The order of the levels of a sum of inverse powers

In the continuum in three dimensions, H = −∇² + V(r) (ħ = 1, mass ½), with V(r) = −4/r + 2/r^(3/2). A level's label starts with its number of radial nodes plus one. In what order do the lowest levels come, and how short a proof does each step have?

Bounds are rounded outwards (lower ones down, upper ones up), and each staircase's heights away from the curve that it bounds, sometimes with an extra margin. Gaps between levels come from the printed numbers.

At a fixed energy ε, w = √r times the radial function obeys w″ = Qw in the variable ln r, with Q = (ℓ + ½)² + r²(V − ε). By Sturm's theorem its zeros count the sector's levels below ε, and raising Q can only remove zeros. So a staircase above Q can prove that one level is below ε, and a staircase below Q that the next is above. The table lists consecutive levels from a validated integration, with the running number of states, not counting spin. It then gives the gap to the next level, between the middles of their intervals and relative to the lower one's binding energy, a separating ε, and the fewest steps found for the two staircases, with at most 60 each and round radii.

level | E between | states | gap | ε | steps
1s | −0.9271 and −0.9270 | 1 | 48% | −0.6 | 5 + 3
1p | −0.4810 and −0.4809 | 4 | 19% | −0.43 | 11 + 17
2s | −0.3880 and −0.3879 | 5 | 29% | −0.31 | 10 + 4
1d | −0.2739 and −0.2738 | 10 | 7.7% | −0.263 | 20 + 35
2p | −0.2527 and −0.2526 | 13 | 14% | −0.23 | 17 + 41
3s | −0.2162 and −0.2161 | 14 | 19% | −0.19 | 19 + 4
1f | −0.17422 and −0.17421 | 21 | 4.1% | −0.172 | 47 + 43
2d | −0.16710 and −0.16709 | 26 | 6.2% | – | none found
3p | −0.1568 and −0.1567 | 29 | – | – | –

Two of these pairs of staircases are written out below. On a step of height ±k², let a be k times its length in ln r. Then y = w′/w becomes k(y + k tanh a)/(k + y tanh a) for +k², and k(y − k tan a)/(k + y tan a) for −k². A finite first step starts w at y = k, and the last step adds a zero if it's entered with y < −k. A wall is an infinitely high step, which starts w at zero or ends the count. Each row gives the radius where a step ends, its height (proved in interval arithmetic), a, the new y and the zeros so far. The proof itself uses unrounded a and y.

For 1p < −0.43, Q = 2.25 + 2√r − 4r + 0.43r², and a staircase above Q must give at least one zero:
r | height | a | y | zeros
0.96 | 2.51 | – | 1.584 | 0
1.5 | 0.77 | 0.3916 | 1.142 | 0
2 | −0.33 | 0.1653 | 0.7860 | 0
2.5 | −1.2 | 0.2444 | 0.4349 | 0
3.1 | −1.9 | 0.2965 | 0.01257 | 0
5 | −2.49 | 0.7543 | −1.459 | 0
6 | −1.37 | 0.2134 | −2.347 | 0
7.1 | 0.86 | 0.1561 | −3.624 | 0
8.7 | 5.9 | 0.4936 | −7.903 | 0
13 | 30.14 | 2.205 | 6.284 | 1
∞ | wall | – | – | 1

For 2s > −0.43, Q = 0.25 + 2√r − 4r + 0.43r², and a staircase below Q must give at most one zero:
r | height | a | y | zeros
0.27 | 0.24 | – | 0.4899 | 0
0.41 | −0.04 | 0.08355 | 0.3926 | 0
0.56 | −0.36 | 0.1871 | 0.2483 | 0
0.69 | −0.65 | 0.1683 | 0.1058 | 0
0.82 | −0.93 | 0.1665 | −0.05524 | 0
0.98 | −1.28 | 0.2017 | −0.2894 | 0
1.15 | −1.64 | 0.2049 | −0.5829 | 0
1.35 | −2.05 | 0.2296 | −1.014 | 0
1.6 | −2.52 | 0.2697 | −1.764 | 0
2 | −3.21 | 0.3998 | −4.318 | 0
5.4 | −4.88 | 2.194 | −0.3350 | 1
6.3 | −4.17 | 0.3148 | −1.056 | 1
7.1 | −2.87 | 0.2025 | −1.610 | 1
8 | −1.15 | 0.1280 | −2.167 | 1
9.3 | 1.42 | 0.1794 | −2.888 | 1
11 | 6.33 | 0.4224 | −3.477 | 1
∞ | 14.91 | – | k ≈ 3.861 | 1

For 3s < −0.19, Q = 0.25 + 2√r − 4r + 0.19r², and a staircase above Q must give at least three zeros:
r | height | a | y | zeros
0.285 | 0.6 | – | 0.7746 | 0
0.51 | 0.2 | 0.2602 | 0.6166 | 0
0.71 | −0.3 | 0.1812 | 0.4280 | 0
0.94 | −0.8 | 0.2510 | 0.1769 | 0
1.25 | −1.4 | 0.3372 | −0.2261 | 0
1.55 | −2.2 | 0.3191 | −0.7540 | 0
1.9 | −3 | 0.3526 | −1.657 | 0
3.5 | −3.9 | 1.206 | 5.696 | 1
4.4 | −7.6 | 0.6309 | 1.467 | 1
5.3 | −9.4 | 0.5706 | −0.3827 | 1
6.9 | −11 | 0.8750 | −5.052 | 1
12.5 | −12.9 | 2.134 | 0.1965 | 2
14 | −11 | 0.3759 | −1.087 | 2
15.5 | −8.2 | 0.2915 | −2.196 | 2
17 | −4.5 | 0.1960 | −3.294 | 2
19 | 1.6 | 0.1407 | −4.901 | 2
22.5 | 16 | 0.6763 | −9.149 | 2
31 | 70 | 2.681 | 10.33 | 3
∞ | wall | – | – | 3

For 1f > −0.19, Q = 12.25 + 2√r − 4r + 0.19r², and a staircase below Q must give no zeros:
r | height | a | y | zeros
4.6 | 2.15 | – | 1.466 | 0
6.4 | −0.51 | 0.2358 | 0.8669 | 0
16.5 | −2.45 | 1.482 | −2.317 | 0
∞ | 6.1 | – | k ≈ 2.470 | 0